Moment hierarchy for the spin-2 Heisenberg model on the J₁–J₂ face-centred cubic lattice, J = (1, 0.4)

Spins 2 sit on the infinite J₁–J₂ face-centred cubic lattice. Its 3D cell has one site (A), and A(1,0,0) is A shifted by (1,0,0) cells. Each cell's nine bonds form two symmetry classes:
class 1, J₁ = 1: A–A(1,0,0), A–A(0,1,0), A–A(0,0,1), A–A(1,−1,0), A–A(1,0,1), A–A(0,1,1) (first neighbours, making a connected net)
class 2, J₂ = 0.4: A–A(1,1,1), A–A(1,−1,1), A–A(1,−1,−1) (second neighbours, making separate nets)
H = Σ J Sᵢ·Sⱼ counts each bond once, with ħ = 1. Bound the ground-state energy per site, e.

Bounds and proved ranges are rounded outwards (lower ends down, upper ends up), and a tiny safety margin can shift even round values. Gaps and percentages come from the printed numbers.

Let c₁, c₂ be the means of ⟨S·S⟩ over each class. Then e = 6c₁ + 1.2 c₂. Adding angular momenta shows 6c₁ ≥ −12 on a tetrahedron (A, A(1,0,0), A(0,1,0), A(0,0,−1)) and 12c₁ + 3c₂ ≥ −18 on a 6-site simplex (A, A(1,0,0), A(0,0,−1), A(1,−1,0), A(0,−1,−1), A(1,−1,−1)). Multiplying by 0.2 and 0.4 and summing gives e ≥ −9.6000.

Any state bounds e from above. These repeat a unit along the given cell vectors, perhaps with commuting or disjoint gates on top, so that interval arithmetic can evaluate them on the infinite lattice.
optimized unit | repeated by | e ≤
four unentangled spins | (1,1,1) (1,0,2) (1,−1,−1) | −6.4 + 10⁻⁶
four spins with 36 commuting gates exp(−iθSᶻSᶻ), one a bond, in local axes | (1,1,1) (1,0,2) (1,−1,−1) | −7.1060
one 6-site and one 2-site cluster | (2,0,0) (1,0,2) (1,−2,0) | −6.6668
one 6-site and one 2-site cluster joined by four 2-site gates | (2,0,0) (1,0,2) (1,−2,0) | −6.8707

The matrix ⟨P†Q⟩ over any list of operators is positive semidefinite in every state. A ground state averaged over symmetries keeps its energy, so entries can be equated under translations and 48 point operations, and many vanish or coincide by spin symmetries and time reversal. Optimizing over the remaining entries, or moments, is a semidefinite program, whose dual certificate is verified in interval arithmetic. The list is centred on A, with 1 included, and reach is the sum of an operator's sites' distances from the centre, in bonds. For example, with A, A(1,0,0), A(1,1,1) as sites 0 to 2, the matrix's real part, summed over components, includes
P \ Q | S₀ | S₁ | S₂ | iS₀×S₁ | iS₀×S₂
S₀ | 6 | c₁ | c₂ | −c₁ | −c₂
S₁ | c₁ | 6 | c₁ | c₁ | 0
S₂ | c₂ | c₁ | 6 | 0 | c₂
iS₀×S₁ | −c₁ | c₁ | 0 | 36 − c₁ − ⟨(S₀·S₁)²⟩ | 6c₁ − Re⟨(S₀·S₁)(S₀·S₂)⟩
iS₀×S₂ | −c₂ | 0 | c₂ | 6c₁ − Re⟨(S₀·S₁)(S₀·S₂)⟩ | 36 − c₂ − ⟨(S₀·S₂)²⟩

rung | operators added (how many) | moments | e ≥ | relative gap to −7.1060 | uncertified c₁, c₂ | seconds
1 | Sᵢ to reach 1 (19) | 6 | −9.6001 | 35% | −2.00, 2.00 | <0.1
2 | Sᵢ·Sⱼ on bonds to reach 2 (78) | 63 | −9.6001 | 35% | −2.00, 2.00 | <0.1
3 | Sᵢ×Sⱼ on bonds to reach 2 (78) | 125 | −8.3698 | 18% | −1.62, 1.11 | <0.1
4 | rank-2 SᵢSⱼ on bonds to reach 2 (78) | 125 | −8.3698 | 18% | −1.62, 1.11 | 0.1
5 | products of spins two steps apart to reach 2 (477) | 845 | −7.8567 | 11% | −1.51, 0.98 | 2
6 | Sᵢ to reach 3 (231); Sᵢ·Sⱼ on bonds to reach 3 (264); rank-2 SᵢSⱼ on bonds to reach 3 (264) | 1999 | −7.6319 | 7.4% | −1.46, 0.96 | 15
Rank 2 is the symmetric traceless part of the tensor product, and pairs two steps apart get all three products.

Starting from rung 5's −7.8567, each group of operators is either dropped or extended by one shell, and the extensions' gains were used to choose rung 6:
operators | e ≥ if dropped | next reach (how many) | moments | e ≥ if extended
Sᵢ | −9.1604 | 2 (85) | 845 | −7.7614
Sᵢ·Sⱼ on bonds | −8.1160 | 3 (264) | 1233 | −7.8567
Sᵢ×Sⱼ on bonds | −8.2989 | 3 (264) | 1592 | −7.8536
rank-2 SᵢSⱼ on bonds | −7.8567 | 3 (264) | 1966 | −7.8567
products of spins two steps apart | −8.3698 | not run | – | –
Dropping Sᵢ costs most, 1.3037 or 174% of that rung's gap. Of the extensions that were run, that of Sᵢ gains most, 0.0953 or 13% of that rung's gap.

Rung 6 raises the −9.6000 worked out above to −7.6319, with a separate certificate that isn't printed. So −7.6319 ≤ e ≤ −7.1060, which is 0.7060 to 1.2319 below the unentangled state's −6.4. Minimizing and maximizing a mean under rung 5 and e ≤ −7.1060 bounds it too.
symmetry-averaged mean | rung 6, uncertified | best trial state | proved range
c₁ | −1.463 | −1.446 | −1.576 to −0.816
c₂ | 0.956 | 1.306 | −1.838 to 1.949
S·S on A–A(1,1,0) (2 steps) | 1.235 | not run | 0.499 to 1.550
S·S on A–A(2,0,0) (2 steps) | −1.018 | not run | −1.675 to 1.601
S·S on A–A(1,1,−1) (3 steps) | −3.262 | not run | −4.911 to 2.746
S·S on A–A(2,1,0) (3 steps) | 0.874 | not run | −1.525 to 1.782

At other values of J₂, rung 5 and a state with commuting gates, its repeating unit and angles chosen afresh for each row, give these bounds, beside the rung's uncertified means:
J₂ | e ≥ | e ≤ | relative gap | c₁ | c₂ | S·S on A–A(1,1,0)
−0.2 | −11.3639 | −10.9982 | 3.3% | −1.51 | 3.79 | −1.17
0 | −9.4500 | −8.6784 | 8.9% | −1.57 | 1.80 | 1.00
0.2 | −8.5710 | −7.9003 | 8.5% | −1.56 | 1.32 | 1.39
0.6 | −8.4828 | −7.8063 | 8.7% | −0.34 | −3.58 | 0.29
0.8 | −10.8333 | −10.2310 | 5.9% | −0.17 | −4.09 | 0.13
1.2 | −15.8546 | −15.1643 | 4.6% | −0.10 | −4.24 | 0.07